Certified correlations of a spin-(½, 1, ½, ½, ½) Heisenberg strip with five sites, one square and one pendant spin per cell

Each cell n ∈ ℤ has spins aₙ, bₙ, cₙ, dₙ and fₙ of lengths ½, 1, ½, ½ and ½ (ħ = 1), and

H = Σₙ [aₙ·bₙ + bₙ·dₙ + 0.75 (aₙ·cₙ + cₙ·dₙ) + cₙ·fₙ + dₙ·aₙ₊₁].

Bound the mean of O = cₙ·fₙ, averaged over n, in every ground state, and then other correlations.

Bounds, including those on probabilities, are rounded outwards (lower ones down, upper ones up). Widths and probabilities come from the printed bounds.

The spectrum of O runs from −0.75 to 0.25. A matrix-product state of bond dimension χ = 48 has energy at most U = −2.991 per cell. A ground state of H is a trial state for H + tΣₙO, so if that operator's energy is at least L(t), then t⟨O⟩ ≥ L(t) − U.

For t = 2, that operator is the sum of the translates of

K = 0.25 a₁·b₁ + 0.75 a₂·b₂ + b₁·d₁ + 0.75 a₁·c₁ + 0.75 c₁·d₁ + 3 c₁·f₁ + d₁·a₂.

The lowest sectors of K begin at −4.4464 for total spin ½, −4.099 for 3/2 and −3.230 for 5/2. So ⟨O⟩ ≥ (−4.447 + 2.991)/2 ≥ −0.728.

For t = −0.5, take

K = 0.2 a₁·b₁ + 0.8 a₂·b₂ + b₁·d₁ + 0.3 a₁·c₁ + 0.45 a₂·c₂ + 0.75 c₁·d₁ + 0.5 c₁·f₁ + d₁·a₂.

The lowest sectors of K begin at −2.529 for total spin 0, −2.7053 for 1 and −2.443 for 2. So ⟨O⟩ ≤ (−2.706 + 2.991)/(−0.5) ≤ −0.570.

Averaged over translations, any state's density matrix on the consecutive sites a₁, b₁, c₁, d₁, f₁, a₂, b₂, c₂, d₂, f₂ (written a₁…f₂) has equal marginals on its first and last five spins. Minimizing the energy over all such matrices, at round values of t picked with hindsight from the optimization below, gives:

t | L(t) | ⟨O⟩
−1 | −2.465 | ≤ −0.526
−0.5 | −2.692 | ≤ −0.598
−0.2 | −2.8808 | ≤ −0.551
0.5 | −3.356 | ≥ −0.730
1 | −3.710 | ≥ −0.719
2 | −4.434 | ≥ −0.722

With t optimized for each side, and shown rounded, the interval closes as follows. Each row rests on separate certificates, which are not printed. Widths are fractions of the operator's spectral range.

best cluster tried of each length, by L(0) | L(0) | best t (lower, upper) | ⟨O⟩ | width | time
a₁…a₂ | −3.107 | 11, −0.878 | −0.749 to −0.457 | 29% | 0.5 s
a₁…b₂ | −3.061 | 2.2, −0.7514 | −0.728 to −0.488 | 24% | 0.2 s
a₁…c₂ | −3.014 | 1.19, −0.53 | −0.719 to −0.594 | 13% | 0.3 s
b₁…f₂ | −3.013 | 1.16, −0.53 | −0.719 to −0.598 | 12% | 0.6 s
a₁…f₂ | −3.013 | 1.15, −0.53 | −0.719 to −0.598 | 12% | 2 s

Without any U, a₁…f₂ allows −0.75 to 0.25; with U = −1.87499 (χ = 1), −0.75 to 0.25; with U = −2.519 (χ = 2), −0.75 to −0.054; with U = −2.915 (χ = 4), −0.747 to −0.490.

The same method bounds other means. The last two columns, from the density matrix that gives L(0) and from the trial state, are uncertified.

operator | spectral range | proved on a₁…f₂ | width | at L(0) | trial state
aₙ·bₙ | 1.5 | −0.963 to −0.831 | 8.8% | −0.908 | −0.917
aₙ·cₙ | 1 | −0.300 to −0.113 | 19% | −0.206 | −0.206
cₙ·fₙ | 1 | −0.719 to −0.598 | 12% | −0.669 | −0.670
dₙ·aₙ₊₁ | 1 | −0.316 to −0.117 | 20% | −0.218 | −0.178
bₙ·cₙ | 1.5 | 0.224 to 0.426 | 13% | 0.339 | 0.340
dₙ·fₙ | 1 | 0.106 to 0.215 | 11% | 0.169 | 0.168
fₙ·aₙ₊₁ | 1 | −0.180 to 0.005 | 19% | −0.086 | −0.060
fₙ·bₙ₊₁ | 1.5 | 0.002 to 0.311 | 21% | 0.171 | 0.098
aₙ·dₙ | 1 | 0.212 to 0.25 | 3.8% | 0.241 | 0.236

These averages over n have consequences. The spins aₙ and bₙ are entangled for at least some n, as −0.831 < −0.5, the limit for separable states. The spins cₙ and fₙ are entangled for at least some n, as −0.598 < −0.25, and form a singlet with mean probability 84.8 to 96.9%. The sign of ⟨fₙ·aₙ₊₁⟩ stays open.